The 1sσ level of Li²⁺ beside an antiproton at R = 2 bohr

An electron in ℝ³ has H = −½Δ − 3/r_A + 1/r_B in atomic units, with A and B fixed 2 apart. In ξ = (r_A+r_B)/2 and η = (r_B−r_A)/2, 1sσ has axial angular momentum m = 0, no node in ξ and no node in η. We enclose the 1sσ eigenvalue E.

Bounds are rounded outwards (lower ones down, upper ones up). Gaps and percentages come from the printed numbers, unless stated otherwise.

At R = 0 the level is the 1s state of charge 2, at −2. At large R, 1sσ becomes A's n = 1 parabolic state with n₁ = 0, n₂ = 0, at −9/2. The multipole series −9/2 + 1/R estimates −4.0000, without proof.

With E = −(1/2)p², 2r_Ar_B(H−E) splits into
X = −∂(ξ²−1)∂ + p²(ξ²−1) − 4ξ on ξ > 1 and Y = −∂(1−η²)∂ + p²(1−η²) − 8η on |η| < 1.
Let α be X's lowest eigenvalue, and β Y's lowest. Both grow with p, and they cancel at the p of 1sσ. So any p and λ with α ≥ λ ≥ −β prove E ≥ −(1/2)p², and the reverse inequalities prove the reverse.

For a lower bound take p = 2.84 and λ = 1.95, and put ν = 4/2p = 50/71 and x = 5.68(ξ−1). Expand in Laguerre functions, f = e^(−x/2) Σ cₖLₖ(x). X is the diagonal 11.36(k+1/2) − ν(ν−1) − 4, plus D†D with D = x d/dx + x/2 + 21/71. D†D is a sum of squares that link neighbouring k. Dropping the squares that reach k ≥ 2 can only lower X − 1.95. It leaves a diagonal tail ≥ 22.6 and this form, exact in the proof and rounded here:
−0.06171c₀² + 11.30c₁² + (−0.2958c₀ + c₁)².
Gaussian elimination, here and below on the exact form, gives the pivots 0.0258 (c₀), 8.90 (c₁). Each negative one counts an eigenvalue under λ, and with no negative pivot, α ≥ 1.95.

On series Σ (2l+1)uₗPₗ(η) of Legendre polynomials, Y + 1.95 has the form Σ [(2l+1)(l²+l−6.05)uₗ² + 8(l+1)(uₗ−uₗ₊₁)² + 8.0656(l+1)(l+2)(uₗ−uₗ₊₂)²/(2l+3)]. Dropping the squares that reach l ≥ 6 leaves a tail ≥ 35.95 and this symmetric 6×6 band matrix:
l | diagonal | to l+1 | to l+2 | pivot
0 | 7.327 | −8 | −5.377 | 7.33
1 | 21.53 | −16 | −9.679 | 12.8
2 | 58.95 | −24 | −13.83 | 17.6
3 | 125.3 | −32 | −17.92 | 24.6
4 | 211.4 | −40 | – | 35.2
5 | 321.4 | – | – | 96.0
With no negative pivot, β ≥ −1.95 and E ≥ −(1/2)(2.84)² ≥ −4.033.

For an upper bound keep every square, but set the coefficients with k ≥ 2 or l ≥ 6 to zero, which can only raise α and β. At p = 2.82, λ = 1.95 and ν = 100/141, X − 1.95 gives
−0.1038c₀² + 11.18c₁² + (−0.2908c₀ + c₁)² + (−1.291c₁)²,
which is about −0.019 at (c₀, c₁) = (1, 0), so α < 1.95. Y + 1.95 gives Σ [(2l+1)(l²+l−6.05)uₗ² + 8(l+1)(uₗ−uₗ₊₁)² + 7.9524(l+1)(l+2)(uₗ−uₗ₊₂)²/(2l+3)], which is about −240 at (u₀, u₁, u₂, u₃, u₄, u₅) = (100, 68, 34, 13, 4, 1). So β < −1.95 and E < −3.976.

Keeping N Laguerre and L Legendre terms, and tuning p, gives these bounds on E. The spreads are the distances between the two bounds on α, and on β, at the true p.
N | L | α spread | β spread | lower | upper | gap/(−E) | time
0 | 0 | – | – | −17.4 | none | – | 5 ms
2 | 2 | 0.0008 | 7 | −12.5 | −2.6 | 247% | 6 ms
2 | 4 | 0.0008 | 1 | −4.87 | −3.92 | 24% | 6 ms
2 | 6 | 0.0008 | 0.02 | −4.014 | −4.001 | 0.32% | 8 ms
2 | 8 | 0.0008 | 6×10⁻⁵ | −4.00247 | −4.00178 | 0.017% | 6 ms
3 | 8 | 2×10⁻⁵ | 6×10⁻⁵ | −4.001917 | −4.001860 | 0.0014% | 7 ms
4 | 10 | 7×10⁻⁷ | 7×10⁻⁸ | −4.00186483 | −4.00186424 | 1.5×10⁻⁵% | 7 ms
5 | 10 | 4×10⁻⁸ | 7×10⁻⁸ | −4.001864411 | −4.001864331 | 2.0×10⁻⁶% | 6 ms
The first row, with no squares, solves 2p + 2/p − 4/p² = 12. With long cuts but one whole group of squares omitted, the bound is −8.07 without p²(1−η²) (102% too low), −5.22 without 8(1−η) (30% too low) and −4.064 without D†D (1.6% too low). The estimate −4.0000 was 0.047% too high.

Uncertified, the eigenfunctions of X and Y for 1sσ have ⟨ξ⟩ = 1.169, ⟨ξ²⟩ = 1.396, ⟨η⟩ = 0.837 and ⟨η²⟩ = 0.727. So ⟨1/r_A⟩ = (1.169 + 0.837)/(1.396 − 0.727) = 3.00, ⟨1/r_B⟩ = (1.169 − 0.837)/(1.396 − 0.727) = 0.496. Their unrounded values give ⟨−½Δ⟩ = 4.49 and, by the virial theorem, dE/dR = −0.25.

Changing the number of ξ nodes from 0, cuts that reach a gap of 0.01% before rounding give:
level | ξ, η nodes | p | N | L | E
1sσ | 0, 0 | 2.8 | 3 | 8 | [−4.0020, −4.0018]
2sσ | 1, 0 | 1.3 | 5 | 7 | [−0.81320, −0.81314]
3sσ | 2, 0 | 0.79 | 8 | 6 | [−0.31512, −0.31510]
4sσ | 3, 0 | 0.57 | 10 | 6 | [−0.16330, −0.16328]
5sσ | 4, 0 | 0.45 | 14 | 6 | [−0.099188, −0.099184]
Written as −4/(2(n−δ)²), their midpoints have the quantum defects δ ≈ 0.293, 0.432, 0.481, 0.500 and 0.510.